Combining N-representability conditions on a budget: the valence electrons of GaO⁺ at 3.45 Å

GaO⁺, with its nuclei 3.45 Å apart along z. We keep 8 electrons in 8 localized ROHF/def2-TZVP orbitals of the triplet, and freeze the other 30. Filled in the mean field: 1 = s(O), 2 = s(Ga), 3 = px(O). Half filled: 4 = pz(O), 5 = py(O). Empty: 6 = py(Ga), 7 = px(Ga), 8 = pz(Ga).

H = Σ h_pq E_pq + ½ Σ (pq|rs)(E_pq E_rs − δ_qr E_ps), where E_pq = a_p†a_q + b_p†b_q, and a and b annihilate up and down electrons. Our bounds are for this finite model, defined by these rounded integrals, with h_pq = h_qp, (pq|rs) = (qp|rs) = (rs|pq) and all others zero. Repulsion integrals under 2 were replaced by their mean field. All energies are in millihartree.
h11 = −5284, h22 = −2045, h33 = −4601, h44 = −4685, h55 = −4687, h66 = −1652, h77 = −1653, h88 = −1783, h12 = −14, h14 = 17, h18 = 104, h24 = 74, h28 = −192, h37 = 65, h48 = −166, h56 = 47
(11|11) = 798, (11|22) = 154, (11|33) = 765, (11|44) = 780, (11|55) = 784, (11|66) = 146, (11|77) = 146, (11|88) = 170, (22|22) = 389, (22|33) = 152, (22|44) = 156, (22|55) = 152, (22|66) = 330, (22|77) = 330, (22|88) = 332, (33|33) = 789, (33|44) = 726, (33|55) = 728, (33|66) = 144, (33|77) = 145, (33|88) = 167, (44|44) = 825, (44|55) = 744, (44|66) = 147, (44|77) = 147, (44|88) = 172, (55|55) = 831, (55|66) = 145, (55|77) = 144, (55|88) = 167, (66|66) = 317, (66|77) = 281, (66|88) = 282, (77|77) = 317, (77|88) = 282, (88|88) = 318
(13|13) = 156, (14|14) = 159, (15|15) = 159, (18|18) = 2, (26|26) = 69, (27|27) = 69, (28|28) = 69, (34|34) = 40, (35|35) = 40, (45|45) = 42, (48|48) = 4, (67|67) = 18, (68|68) = 18, (78|78) = 18
(11|12) = 2, (11|14) = −3, (11|18) = −24, (11|24) = −14, (11|28) = 32, (11|37) = −15, (11|48) = 41, (11|56) = −11, (22|14) = −16, (22|24) = 7, (22|37) = 2, (22|48) = −8, (33|14) = 3, (33|18) = −22, (33|24) = −13, (33|28) = 31, (33|37) = −16, (33|48) = 37, (33|56) = −10, (44|12) = 2, (44|14) = 10, (44|18) = −21, (44|24) = −15, (44|28) = 33, (44|37) = −14, (44|48) = 44, (44|56) = −10, (55|14) = 4, (55|18) = −23, (55|24) = −14, (55|28) = 31, (55|37) = −14, (55|48) = 39, (55|56) = −12, (66|14) = −13, (66|24) = 6, (66|37) = 2, (66|48) = −6, (77|14) = −13, (77|24) = 6, (77|37) = 2, (77|48) = −6, (88|14) = −19, (88|24) = 4, (88|37) = 2, (88|48) = −8
(12|14) = −3, (13|17) = −4, (13|27) = 3, (13|34) = 3, (13|38) = −5, (13|78) = 2, (14|18) = 11, (14|28) = −6, (14|48) = −2, (15|16) = −3, (15|26) = 3, (15|45) = 3, (15|58) = −6, (15|68) = 2, (18|48) = −2, (24|28) = −4, (26|46) = 2, (27|47) = 2, (34|38) = 3, (45|58) = 3

What is the best lower bound on the energy E of the lowest triplet that we can find, if the conditions that we add to P, Q and G may cost 5000 in all? The variational 2-RDM (two-electron reduced density matrix) lower bound, or bootstrap, is a semidefinite program. Its unknowns are the one- and two-body moments (expectation values), and it minimizes ⟨H⟩ under conditions that the true state meets. The moments that it finds, the minimizer, need not be those of any state. They can be taken real, and averaged over spin rotations and the changes of orbitals' signs that leave H unchanged. For an open shell, averaging over rotations makes the program smaller but the bound weaker. We start with the sum rules ⟨N⟩ = 8, ⟨E_pq N⟩ = 8⟨E_pq⟩ and ⟨S²⟩ = 2, and with ⟨O†O⟩ ≥ 0 for every O that removes two electrons (the P condition), adds two (Q) or moves one (G).

For orbital 1, say, n1 = E11, m1 = 2 − n1, q1 = n1 − 1, S1 is its spin, and z1, s1 and d1 project on zero, single and double occupation. A configuration lists the number of electrons in each orbital. The upper bound comes from a truncated configuration-interaction (CI) trial state, here CI in the configurations 22211000, 20211200, 20211020, 20211002, 20221001, 11221001, 12211001 and 21211001, at −20349.239. Its main configurations, with their weights rounded down, are 22211000 96.9%, 20211200 1.0%, 20211020 1.0%, 20211002 0.98%. We build several such states with the help of full CI, which is affordable here, and pick one with a small error. Full CI also guides the search, by showing how much is left to gain. Numbers are computed in floating point unless they are called proved. Proved bounds are rounded outwards. Unproved energies and gains can be off by 1 in their last digit, as we round them so that they add up. Working uses the printed numbers, an expectation value given without working uses the unrounded moments, and a 0 may be a small number rounded.

P, Q and G give −20351.443, which leaves a gap of 2.204. We show a few of the moments, rounded, in units of 10⁻⁴. We mostly pick ones that differ a lot from the trial state's, or that a test below depends on.
moment | meaning | trial state | minimizer
d8 | pz(Ga) doubly occupied | 98 | 130
m3 | holes in px(O) | 0 | 1684
s4 | pz(O) singly occupied | 9999 | 8475
S2·S5 | spin correlation of s(Ga) and py(O) | 0 | 74
S4·S8 | spin correlation of pz(O) and pz(Ga) | 0 | −156
S5·S8 | spin correlation of py(O) and pz(Ga) | 0 | −101
E84 | an electron from pz(O) to pz(Ga) | −9 | −362
Against the trial state, the minimizer changes the terms of H that move no electrons by +5.06. Among the others, it saves most on moving an electron from pz(O) to pz(Ga) (−2.25), then a pair from s(Ga) to pz(Ga) (−1.59), then a pair from s(Ga) to px(Ga) (−1.24).

Erdahl's T1 condition is ⟨O†O + OO†⟩ ≥ 0 for any sum O of products of three annihilators. The three-body terms cancel. T2 is like T1, but for products of a creator followed by two annihilators. The negative eigenvalues of the whole T1 matrix, over spin orbitals, add up to −1074 in those units, with most weight on products of the orbitals 248 (33%), 337 (13%), 255 (7%) and 256 (6%). Those of T2 add up to −6655, led by 8†48 (7%), 7†48 (5%), 6†48 (4%) and 8†58 (4%).

To find the numbered tests, we scan thousands of simple inequalities at the minimizer, and pick a few that it breaks, favouring short ones with a large estimated gain.

(1) The spin of pz(Ga) can't pair fully with px(O), pz(O) and py(O) at once. They have spin j ≤ 3/2, and its product with a spin ½ is at least −(j + 1)/2. So S8·(S3 + S4 + S5) ≥ −(5/4) s8.
⟨(5/4) s8 + S3·S8 + S4·S8 + S5·S8⟩ = (5/4)(48) + (−80) + (−156) + (−101) = −277, which is impossible. The trial state gives 2.9.

(2) An odd number of electrons in pz(O) leaves a net spin. With Y = q4 and T = S4 + 2 S8, Y + 2Tz is odd, so its square is at least 1, and averaging over rotations gives 3Y² + 4T² ≥ 3.
⟨Y²⟩ = ⟨1 − s4⟩ = 10000 − 8475 = 1525
⟨T²⟩ = ⟨¾ s4 + 3 s8 + 4 S4·S8⟩ = ¾(8475) + 3(48) + 4(−156) ≈ 5876
⟨3Y² + 4T² − 3⟩ = 3(1525) + 4(5876) − 30000 = −1921, which is impossible. The trial state gives 28.2.

(3) The spin of py(O) can couple to s(Ga) only while that holds one electron, and S2·S5 is −¾ in a singlet and ¼ in a triplet. So S2·S5 ≤ ¼ s2.
⟨¼ s2 − S2·S5⟩ = ¼(4) − 74 = −73, which is impossible. The trial state gives 0.3.

(4) W = 2 S4·S8 + S5·S8 vanishes unless pz(Ga) has an unpaired electron. If only orbital 4 has one too, W ≥ −3/2, and if only 5 has, W ≥ −¾. If both have, W is ¾ in the quartet and −¾ ± ½√3 in the doublets. So, rounding down, W ≥ −(13/8) s8.
⟨(13/8) s8 + 2 S4·S8 + S5·S8⟩ = (13/8)(48) + 2(−156) + (−101) = −335, which is impossible. The trial state gives 3.8.

T2′ extends T2 by letting each of its two squares add its own single annihilators, on any of the same orbitals, to O. Braces limit O to some orbitals. Three sets in braces give the orbitals for each of O's three factors. Doublet or quartet limits O to that spin. We can ask that a few orbitals have a positive reduced density matrix, with only the electron numbers and spins that the other orbitals can complete. Its higher moments are new unknowns, shared with any other condition on those orbitals.
A condition's cost is its number of Lagrange multipliers: one for an equation or inequality, and r(r + 1)/2 for each spin block with r rows, which makes 6304 for P, Q and G. Its least eigenvalue is that of its matrix at the current minimizer, in the moments' units, with a row for each distinct product of operators. Its gain is the rise in the bound when we add it and solve again. A density matrix has a row for each allowed state. Higher moments are chosen to make the least eigenvalue as large as possible, even where kept conditions share them.
These are the candidates, each tried on its own. Some come from the tests. The others are of types drawn at random, with any orbitals picked from many choices for a large estimated gain, at this minimizer or at the one with another candidate added.
condition | cost | least eigenvalue | gain
(a) (4) alone | 1 | – | 0.190
(b) T1 on {2,4,5,6,8} | 875 | −85 | 0.087
(c) density matrix of {3,4,5,8} | 943 | −1.9 | 1.004
(d) density matrix of {2,6,7,8} | 943 | −0.61 | 1.049
(e) T2′ on {4,6,8}†{4,5}{4,6,8} | 981 | −85 | 0.280
(f) quartet T2 on {2,3,4,7,8} | 1275 | −101 | 0.269
(g) T2 on {3,4,7,8}†{7,8}{3,4,5} | 1476 | −95 | 0.309
(h) doublet T1 on {2,3,4,5}{2,3,4,6}{2,5,7,8} | 2926 | −84 | 0.087

Do the gains add? We try some pairs.
conditions | cost | sum of their gains | gain together
(a) and (d) | 944 | 1.239 | 1.282
(a) and (e) | 982 | 0.470 | 0.327
(a) and (f) | 1276 | 0.459 | 0.309
(a) and (g) | 1477 | 0.499 | 0.316
(a) and (h) | 2927 | 0.277 | 0.277
(b) and (d) | 1818 | 1.136 | 1.114
(b) and (h) | 3801 | 0.174 | 0.090
(c) and (d) | 1886 | 2.053 | 1.535
(c) and (e) | 1924 | 1.284 | 1.061
(d) and (g) | 2419 | 1.358 | 1.458
(d) and (h) | 3869 | 1.136 | 1.112
(f) and (g) | 2751 | 0.578 | 0.360
Of these pairs, (c) and (d) overlap most, by 0.518. (d) and (g) help each other most, by 0.100.

These are all the combinations that fit the budget and leave no room for another candidate.
conditions | cost | sum of their gains | gain together
(a), (b), (c), (d) and (e) | 3743 | 2.610 | 1.590
(a), (b), (c), (d) and (f) | 4037 | 2.599 | 1.627
(a), (b), (c), (d) and (g) | 4238 | 2.639 | 1.604
(a), (b), (c), (e) and (f) | 4075 | 1.830 | 1.172
(a), (b), (c), (e) and (g) | 4276 | 1.870 | 1.117
(a), (b), (c), (f) and (g) | 4570 | 1.859 | 1.158
(a), (b), (c) and (h) | 4745 | 1.368 | 1.033
(a), (b), (d), (e) and (f) | 4075 | 1.875 | 1.616
(a), (b), (d), (e) and (g) | 4276 | 1.915 | 1.583
(a), (b), (d), (f) and (g) | 4570 | 1.904 | 1.545
(a), (b), (d) and (h) | 4745 | 1.413 | 1.333
(a), (b), (e), (f) and (g) | 4608 | 1.135 | 0.492
(a), (b), (e) and (h) | 4783 | 0.644 | 0.396
(a), (c), (d), (e) and (f) | 4143 | 2.792 | 1.656
(a), (c), (d), (e) and (g) | 4344 | 2.832 | 1.624
(a), (c), (d), (f) and (g) | 4638 | 2.821 | 1.619
(a), (c), (d) and (h) | 4813 | 2.330 | 1.565
(a), (c), (e), (f) and (g) | 4676 | 2.052 | 1.180
(a), (c), (e) and (h) | 4851 | 1.561 | 1.081
(a), (d), (e), (f) and (g) | 4676 | 2.097 | 1.624
(a), (d), (e) and (h) | 4851 | 1.606 | 1.521
(a), (f) and (h) | 4202 | 0.546 | 0.380
(a), (g) and (h) | 4403 | 0.586 | 0.365
We keep (a), (c), (d), (e) and (f). Adding up the separate gains would have chosen (a), (c), (d), (e) and (g), and lost 0.032.

The gap is now 0.548. What is still wrong with the minimizer? The unit is now 10⁻⁵.
moment | meaning | trial state | minimizer
m3 | holes in px(O) | 0 | 1769
s4 | pz(O) singly occupied | 99986 | 98361
z1 | s(O) empty | 0 | 21
S1·S5 | spin correlation of s(O) and py(O) | −1 | −10
E41E81 | electrons from s(O) to pz(O) and from s(O) to pz(Ga) | 0 | −1094
Against the trial state, the minimizer changes the terms of H that move no electrons by +0.93. Among the others, it saves most on moving two electrons from s(O) to pz(O) and pz(Ga) (−0.24), then an electron from s(O) to pz(Ga) (−0.15), then an electron from s(Ga) to pz(O) (−0.15).

The negative eigenvalues of T1 add up to −1227, led by 556 (38%), 557 (13%), 455 (12%) and 456 (6%). Those of T2 add up to −17445, led by 7†27 (3%), 2†22 (3%), 7†57 (3%) and 6†56 (3%).

(5) W = S1·S5 − S1·S2 vanishes unless s(O) has an unpaired electron. If only orbital 5 has one too, W ≥ −¾, and if only 2 has, W ≥ −¼. If both have, W is 0 in the quartet and ±½√3 in the doublets. So, rounding down, W ≥ −⅞ s1.
⟨⅞ s1 + S1·S5 − S1·S2⟩ = ⅞(3) + (−10) − 3 ≈ −10.4, which is impossible. The trial state gives 8.3.

(6) An odd number of electrons in py(O) leaves a net spin. With Y = q5 and T = 2 S1 + S5, Y + 2Tz is odd, so 3Y² + 4T² ≥ 3.
⟨Y²⟩ = ⟨1 − s5⟩ = 100000 − 99891 = 109
⟨T²⟩ = ⟨3 s1 + ¾ s5 + 4 S1·S5⟩ = 3(3) + ¾(99891) + 4(−10) ≈ 74887
⟨3Y² + 4T² − 3⟩ = 3(109) + 4(74887) − 300000 = −125, which is impossible. The trial state gives 112.

Leaving out each addition in turn would lose 0.000, 0.052, 0.493, 0.055 and 0.074. So (4) could now be dropped. For comparison, P, Q and G would leave 1.856 with all of T1 at a cost of 15792, or 0.189 with all of T2′ at a cost of 164856.

For the member of the multiplet with Sz = S, which S₊ annihilates, instead of the average over rotations, P, Q and G alone would cost 18200 and leave an energy gap of 1.163.

For the conditions that we kept, the Lagrange multipliers write H as a constant plus terms with nonnegative expectation values (a sum-of-squares certificate, too long to print). Rounding them and the trial state, checking in exact arithmetic and rounding the result outwards proves −20349.787 ≤ E ≤ −20349.238.
Evaluating the certificate in the trial state shows where the remaining gap is, rounded so as to add up: 0.035 in P, 0.134 in Q, 0.280 in G, 0.014 in the density matrix of {3,4,5,8}, 0.035 in the density matrix of {2,6,7,8}, 0.014 in T2′ on {4,6,8}†{4,5}{4,6,8} and 0.036 in quartet T2 on {2,3,4,7,8}. The other condition has under 0.001. Full CI gives −20349.406, so 0.167 of the gap is the trial state's own error.